Eight spin-½ electrons on Haldane's sphere at 2l = 11 with V₀ and V₁ repulsion, total spin 0

N = 8 spin-½ electrons share the 12 orbitals of one Landau level on a sphere, a finite shell with l = 11/2. That is the value 2l = (3/2) N − 1 of the singlet ν = 2/3 state. With n_m the number of pairs of angular momentum 2l − m (spin triplets for odd m, singlets otherwise), and Haldane's pseudopotentials V_m as coefficients,
H = n₀ + 0.75 n₁.
Bound the lowest energy E with total spin S = 0.

After allowing for any numerical error, bounds are rounded outwards (lower ones down, upper ones up), and the certificate's constant down. Gaps come from the printed numbers, and the shares of the excess are rounded to sum to 100%.

The 12 numbers n_m ≥ 0 sum to 28, of which S(S + 1)/2 + 3N(N − 2)/8 = 18 are triplets. Spread evenly over the pair states they give 7.24, the mean energy of all 70,785 states with S = S_z = 0. The best S = 0 vector in 11,483 occupation states (0.5 s) gives E ≤ 3.06. Gaps to the upper bound are given as shares of the 4.18 gained below that mean.

Minimizing ⟨H⟩ over mean n_m, under conditions that every state obeys, bounds E from below. The rank-k density multipole has the square G_k = 8 + 2 Σ R_k(m) n_m ≥ 0, where the 6j symbol in R_k(m) = 12(−1)^m{11/2 11/2 11−m; 11/2 11/2 k} makes it a polynomial in x = (11 − m)(12 − m)/71.5 − 1: R₁ = x, R₂ = (429 x² + 6 x − 143)/280. The spin density gives G′_k = 24 + 2 (Σ_triplet − 3 Σ_singlet) R_k n_m ≥ 0.
The G_k with k ≤ 2 leave the bound at the trivial 0.
With G₁, …, G₃ alone, the minimum 0.79 has n₀ ≈ 0.793, n₂ ≈ 9.21, n₃ ≈ 8.83, n₇ ≈ 6.55 and n₉ ≈ 2.62, where R₃ ≈ 0.363, −0.393, −0.049, 0.176, −0.532 and G₁ = G₂ = G₃ = 0.
Each row gives the bound, and the multipole that its minimum violates most (relative to its constant term), both from unrounded n_m.
conditions | E ≥ | gap | worst multipole | time
G_k, k ≤ 2 | 0.00 | 73% | G₃ = −12 | <1 ms
G_k, k ≤ 3 | 0.79 | 54% | G′₁ = −8.4 | <1 ms
all G_k, G′_k | 0.93 | 51% | all ≥ 0 | 5 ms

A rounded certificate for the full linear program subtracts
0.3058 G₁ + 0.2721 G₂ + 0.0976 G₃ + 0.0164 G′₁ + 0.0014 G′₆ + 0.1175 (triplets − 18)
from H, leaving the constant −3.7162 and pair energies ≥ 0.1661. So E ≥ 28·0.1661 − 3.7162 ≥ 0.93. The best trial state's excess of 2.13 over that sits, by unrounded values, in n₁ (38%), G₃ (16%), G₂ (16%), G′₁ (11%), n₄ (10%) and n₅ (6%), with the other 3% in smaller terms.

For cubic O, O†O + OO† has no three-body part, so it constrains the n_m too. Its positivity for O = a†a†a† (T1: 28 blocks up to 4×4, 40 ms) leaves the bound as it is. Adding O = a†a†a (T2: 33 blocks up to 12×12, 90 ms) gives 2.04 (gap 24%). In all, 2.04 ≤ E ≤ 3.06, with the lower bound from the run with T2, whose own certificate isn't printed.

The mean n_m for m ≤ 9 at each optimum, and the structure factor from all the unrounded n_m (uncertified):
m | x | spread evenly | linear program | + T1, T2 | best trial
0 | 0.85 | 2.95 | 0.94 | 2.04 | 0.46
1 | 0.54 | 5.73 | 0 | 0.00 | 3.46
2 | 0.26 | 2.44 | 8.02 | 5.01 | 6.02
3 | 0.01 | 4.64 | 10.28 | 10.05 | 4.92
4 | −0.22 | 1.92 | 0 | 1.20 | 1.76
5 | −0.41 | 3.55 | 0 | 3.19 | 3.93
6 | −0.58 | 1.41 | 0 | 0.16 | 0.77
7 | −0.72 | 2.45 | 5.10 | 2.12 | 3.59
8 | −0.83 | 0.90 | 1.01 | 0.83 | 0.69
9 | −0.92 | 1.36 | 2.62 | 2.13 | 1.82
G_k/8 for k = 1, …, 11, linear program: 0, 0, 0, 1.75, 2.82, 0.68, 0.44, 0.73, 0.92, 0.42, 0.47.
+ T1, T2: 0.00, 0.14, 0.52, 2.29, 1.64, 0.87, 0.53, 0.46, 0.62, 0.69, 0.68.
Best trial: 0.00, 0.15, 0.43, 0.96, 1.36, 1.13, 1.01, 0.89, 0.73, 0.56, 0.61.

The same conditions, spin by spin:
S | E ≥ | E ≤
0 | 2.04 | 3.06
1 | 2.18 | 3.30
2 | 2.60 | 3.65
3 | 3.32 | 4.25
4 | 4.46 | 5.26
The ground state must have S = 0, 1 or 2. A Zeeman term −B S_z forces S = 4 when B > 1.94, and can't when 0 ≤ B < 0.40.